Choosing moments to bound the energy of 1,5-naphthyridine in the Pariser–Parr–Pople model

The molecule is C₈H₆N₂, with the SMILES c1cnc2cccnc2c1. Its 10 heavy atoms, numbered in that order, have one π orbital each, and the 11 bonds are 1–2–…–10, 1–10 and 4–9. The Hamiltonian is H = −t Σ hᵢⱼ + Σ εᵢnᵢ + U Σ nᵢ↑nᵢ↓ + Σ Vᵢⱼ(nᵢ − 1)(nⱼ − 1), where hᵢⱼ = Σσ (c†ᵢσ cⱼσ + h.c.) hops along a bond. Here t = 2.4 eV and U = 11.26 eV. The site energy εᵢ is −2 eV on nitrogens 3 and 8, and 0 elsewhere. The geometry is idealized as flat, with bonds of 1.4 Å and regular rings. The last sum has each pair of atoms once. At r Å apart, Vᵢⱼ is Ohno's form U/√(1 + (Ur/14.4)²) rounded to 0.01 eV, which at the shortest distances gives 7.59 eV at 1.40 Å, 5.25 eV at 2.425 Å and 4.68 eV at 2.80 Å.

E₀ is the lowest energy of this finite lattice model with 10 π electrons. Which of 11 families of constraints raise a lower bound on it most cheaply?

Bounds are rounded outwards (lower ones down, upper ones up), and in the table of candidates, shares between 1.5% and 2% are rounded down. Unless stated otherwise, gaps and percentages come from the printed numbers.

The Hückel levels are −6.013, −4.570, −3.528, −2.400, −2.248, 0.850, 2.400, 2.504, 3.757 and 5.248 eV, so 10 free electrons close a shell below a gap of 3.098 eV, at a total of −37.52 eV. With the interaction, the best determinant found gives E₀ ≤ −27.115 eV, and a Lanczos vector of spin 0 over 63,504 determinants gives E₀ ≤ −28.443 eV. Their difference, 1.328 eV, serves as the correlation energy.

A ground state makes the matrix ⟨A†B⟩ positive semidefinite for A, B in any list of operators, and has ⟨A†(Σnᵢ − 10)⟩ = 0, so the least ⟨H⟩ under these conditions is a lower bound. The first list has 1, cᵢσ, nᵢ, nᵢ↑nᵢ↓, cᵢ↑cᵢ↓, the spins Sᵢ and their adjoints. Averaging over spin rotations and the symmetry (1↔6, 2↔7, 3↔8, 4↔9, 5↔10) leaves 180 unknown moments, and the bound is −36.840 eV. No state has the optimal moments found. They make atom 1 empty, single and double with probabilities p₀ = 0.000, p₁ = 1.000 and p₂ = 0.000, for which Cauchy–Schwarz limits √(⟨h₁₂⟩² + ⟨h₁,₁₀⟩²) to √(8p₁)(√p₀ + √p₂) = 0.00, yet they have √(1.206² + 1.449²) = 1.89.

At atom 4 the equations of motion are
  [c₄↑, H] = −2.4c₃↑ − 2.4c₅↑ − 2.4c₉↑ + 11.26n₄↓c₄↑ + φc₄↑,
  [n₄↓c₄↑, H] = 11.26n₄↓c₄↑ + φn₄↓c₄↑ − 2.4(n₄↓c₃↑ − S⁻₄c₃↓ + c†₃↓c₄↑c₄↓) − 2.4(n₄↓c₅↑ − S⁻₄c₅↓ + c†₅↓c₄↑c₄↓) − 2.4(n₄↓c₉↑ − S⁻₄c₉↓ + c†₉↓c₄↑c₄↓),
where φ = 7.59(n₃ − 1) + 7.59(n₅ − 1) + 7.59(n₉ − 1) + 5.25(n₂ − 1) + … is the potential of the other atoms.
They suggest some of these 11 candidates, each taken together with adjoints, spin-rotated images and i ↔ j:
- Hubbard operators: nᵢ↓cᵢ↑ on the 10 atoms
- bond hops: c†ᵢσ cⱼσ′ on the 11 bonds
- bond pairs: cᵢσ cⱼσ′ on the 11 bonds
- spin-dressed electrons: Sᶻᵢcⱼ↑ + S⁻ᵢcⱼ↓ on the 11 bonds
- charge-dressed electrons: nᵢcⱼ↑ on the 11 bonds
- pair-dressed holes: c†ⱼ↓cᵢ↑cᵢ↓ on the 11 bonds
- electron triples: cᵢ↑cᵢ↓cⱼ↑ on the 11 bonds
- distant spin dressings: Sᶻᵢcₖ↑ + S⁻ᵢcₖ↓ on the 14 pairs i, k two bonds apart
- distant pair dressings: c†ₖ↓cᵢ↑cᵢ↓ on the 14 pairs i, k two bonds apart
- two-site density matrices: ρ ⪰ 0 on the 11 bonds
- stationarity conditions: ⟨[H, A†B]⟩ = 0, true of any eigenstate, for A and B of the form cᵢ↑ or nᵢ↓cᵢ↑

Each round tries every candidate left. The table gives the share of the remaining gap that it closes, and in brackets the moments that it adds. Of those that close at least 2% and a third of the round's largest share, the best per added moment is kept. A row ends when its family is kept. We stop after six rounds. Figures for sets whose bounds aren't printed use unrounded values.

candidate | round 1 | round 2 | round 3 | round 4 | round 5 | round 6
Hubbard operators | 45% (70)
bond hops | 79% (256) | 67% (245)
bond pairs | 22% (115) | 0% (104) | 1% (90) | 3% (90) | 3% (90) | <0.1% (76)
spin-dressed electrons | 0% (213) | 2% (284) | 10% (263) | 27% (434)
charge-dressed electrons | 33% (213) | 61% (284) | 34% (263)
pair-dressed holes | 23% (200) | 0.3% (277) | 12% (263) | 17% (448) | 18% (612)
electron triples | 0% (148) | 1.8% (136) | 0% (129) | 0% (122) | 0% (122) | 0.1% (87)
distant spin dressings | 0% (308) | 1.6% (381) | 5% (349) | 13% (595) | 10% (776) | 13% (965)
distant pair dressings | 0% (287) | 3% (385) | 1% (385) | 2% (631) | 6% (820) | 7% (969)
two-site density matrices | 15% (17) | 6% (0) | 1.7% (0) | 0.1% (0) | 1% (0) | <0.1% (0)
stationarity conditions | 0% (85) | 0% (85) | 0.2% (80) | 0.1% (80) | <0.1% (80) | <0.1% (80)

round | added | moments | largest block | seconds for the kept set | E₀ ≥ | gap/correlation energy
1 | Hubbard operators | 250 | 10 | 0.1 | −33.020 | 345%
2 | bond hops | 495 | 21 | 0.6 | −29.949 | 113%
3 | charge-dressed electrons | 758 | 21 | 0.9 | −29.442 | 75%
4 | spin-dressed electrons | 1192 | 32 | 3.2 | −29.173 | 55%
5 | pair-dressed holes | 1804 | 43 | 8.1 | −29.044 | 45%
6 | distant spin dressings | 2769 | 57 | 23 | −28.964 | 39%

The pair-dressed holes work together with the bond hops: they raise the bound by 0.016 eV in round 2, but by 0.185 eV in round 3. Once the bond hops are in, the gain from charge-dressed electrons falls from 2.800 eV to 0.507 eV. Leaving one family out of the final set multiplies its gap by 1.56 (Hubbard operators), 2.1 (bond hops), 1.61 (charge-dressed electrons), 1.41 (spin-dressed electrons), 1.27 (pair-dressed holes) and 1.15 (distant spin dressings).

Here are some uncertified moments of the optima found, beside the symmetry-averaged trial state's. Some spin correlations are left out.

moment | round 1 | round 2 | round 6 | trial state
⟨n₁⟩ | 1.008 | 1.017 | 1.020 | 1.022
⟨n₂⟩ | 0.887 | 0.879 | 0.873 | 0.870
⟨n₃⟩ | 1.214 | 1.214 | 1.219 | 1.220
⟨n₄⟩ | 0.938 | 0.936 | 0.938 | 0.943
⟨n₅⟩ | 0.953 | 0.955 | 0.950 | 0.945
⟨n₁↑n₁↓⟩ | 0.211 | 0.192 | 0.202 | 0.212
⟨n₂↑n₂↓⟩ | 0.157 | 0.130 | 0.136 | 0.143
⟨n₃↑n₃↓⟩ | 0.318 | 0.308 | 0.319 | 0.326
⟨n₄↑n₄↓⟩ | 0.204 | 0.177 | 0.184 | 0.191
⟨n₅↑n₅↓⟩ | 0.169 | 0.157 | 0.165 | 0.170
⟨h₁₂⟩ | 1.218 | 1.174 | 1.145 | 1.130
⟨h₁,₁₀⟩ | 1.402 | 1.361 | 1.385 | 1.426
⟨h₂₃⟩ | 1.375 | 1.340 | 1.357 | 1.397
⟨h₃₄⟩ | 1.080 | 1.086 | 1.045 | 1.012
⟨h₄₅⟩ | 1.096 | 1.098 | 1.057 | 1.028
⟨S₁·S₂⟩ | – | – | −0.195 | −0.173
⟨S₁·S₁₀⟩ | – | – | −0.284 | −0.277
⟨S₂·S₃⟩ | – | – | −0.266 | −0.261
⟨S₃·S₄⟩ | – | – | −0.155 | −0.134

The mean occupations per one-electron orbital, each rounded on its own, are:

level | round 1 | round 2 | round 6 | trial state
−6.013 | 1.997 | 1.986 | 1.985 | 1.986
−4.570 | 1.985 | 1.984 | 1.971 | 1.966
−3.528 | 1.984 | 1.972 | 1.962 | 1.957
−2.400 | 1.984 | 1.943 | 1.916 | 1.935
−2.248 | 1.928 | 1.889 | 1.876 | 1.912
0.850 | 0.083 | 0.121 | 0.131 | 0.093
2.400 | 0.008 | 0.035 | 0.075 | 0.060
2.504 | 0.021 | 0.036 | 0.043 | 0.049
3.757 | 0.008 | 0.024 | 0.028 | 0.029
5.248 | 0.003 | 0.008 | 0.014 | 0.014

With the multipliers checked in interval arithmetic, the families kept give −28.964 ≤ E₀ ≤ −28.443 eV.